Torsional levels of acrylic acid

Let φ be the O(terminal)–C–C–C dihedral angle of acrylic acid (SMILES C=CC(=O)O), with the dihedral O–C–O–H near 0°. In cm⁻¹, on 2π-periodic functions,

H = −(d/dφ)F(d/dφ) + V, F = 1.86 − 0.03 cos φ + 0.13 cos 2φ,
V = 1038 − 55 cos φ − 1023 cos 2φ − 5 cos 3φ + 45 cos 4φ.

V was fitted to MP2/def2-TZVP energies along a relaxed scan (rms error 5 cm⁻¹), and F to the inverse reduced moment of inertia; the rounded numbers define H. Let E₀ < E₁ < … be the levels whose states are even in φ. Bound the ground level E₀ and the spacings above it, and find what they prove about the shape of acrylic acid. All claims are about this model, not about experiment.

Bounds, including derived ones, the tabulated min U and any figure marked "at least", are rounded outwards (lower ones down, upper ones up). Percentages come from the printed numbers.

Between 0° and 180°, V peaks at 90° (2106.2). The well at 0° has V = 0.000 and V″ = 3472.00, so its harmonic quantum is √(2·1.96000·3472.00) = 116.663 and its harmonic ground level 58.332. The well at 180° has V = 120.000 and V″ = 3272.00, so its harmonic quantum is √(2·2.02000·3272.00) = 114.973 and its harmonic ground level 177.487.

For any S(φ), Barta's inequality with exp S gives E₀ ≥ min U, where U = V − (FS′)′ − FS′². A cosine series S makes U a polynomial in cos φ, whose minimum is checked by Sturm's theorem.

S = 29.5 cos φ gives U ≈ 256.951 + 4.479 cos φ − 271.119 cos 2φ − 5.774 cos 3φ + 73.283 cos 4φ, with the minima 57.641 at 8° and 58.489 at 166°.

S = 32.930975 cos φ + 0.098941 cos 2φ − 0.417666 cos 3φ gives a U with the minima 57.952780 at 0°, 57.952794 at 13° and 57.952921 at 141°.

cosines in S | best min U found | distance to the upper bound 57.953482, relative to the zero-point energy 58.0 | time
1 | 57.64 | 0.54% | 80 ms
2 | 57.64 | 0.54% | 100 ms
3 | 57.95278 | 0.0012% | 200 ms

Excited levels need another argument. Keep cos mφ for m ≤ M. Within the omitted waves H ≥ 1.72m², and only the first 4 of them couple back, so a finite matrix bounds every level from below. That floor passes E₁ only from m ≈ √(177.1/1.72) = 10.1. The upper ends are Ritz values, and the results after this table use M = 30. Rows that would repeat the one above are left out.

M | E₀ | E₁ | time
6 | [−186, 92] | [−131, 209] | 6 ms
12 | [16, 59] | [68, 178] | 10 ms
18 | [57.9491, 57.9552] | [177.0988, 177.1034] | 10 ms
24 | [57.953481, 57.953482] | [177.102419, 177.102420] | 20 ms

In this table Barta's bound with 3 cosines is passed at M = 24. The lowest harmonic level, 58.332, is too high by at least 0.37.

With E₁ in [177.102419, 177.102420], the spacing E₁ − E₀ is 119.14 to 119.15. The same truncation works in the other sector, where the bounds are subtracted before rounding. Among sin mφ, the lowest level is 115.60 to 115.61 above E₀. E₀ is about 2048.2 below the lowest peak, at 90°.

Which levels belong to the well at 180°? A Ritz vector's residual, over the certified distance to the neighbouring levels, bounds the error in any probability (Davis–Kahan), here by 7×10⁻⁷. The weights from 90° to 180°, with its symmetric images, are:

level | energy | weight
E₀ | [57.953481, 57.953482] | ≤ 0.001
E₁ | [177.102419, 177.102420] | ≥ 0.999

So E₁ is the first of these levels to lie mostly in that range, and it is below the well's rim, 2106.2. That conformer of acrylic acid is 119.14 to 119.15 cm⁻¹ above the ground level. Against the well at 0°, the minima alone would say 120.00, and the harmonic levels 119.16.

Gaps and ratios use the printed bounds unless stated. Intermediate decimals and uncertified values are each rounded from full precision, but the harmonic levels and the differences between wells use the printed ones.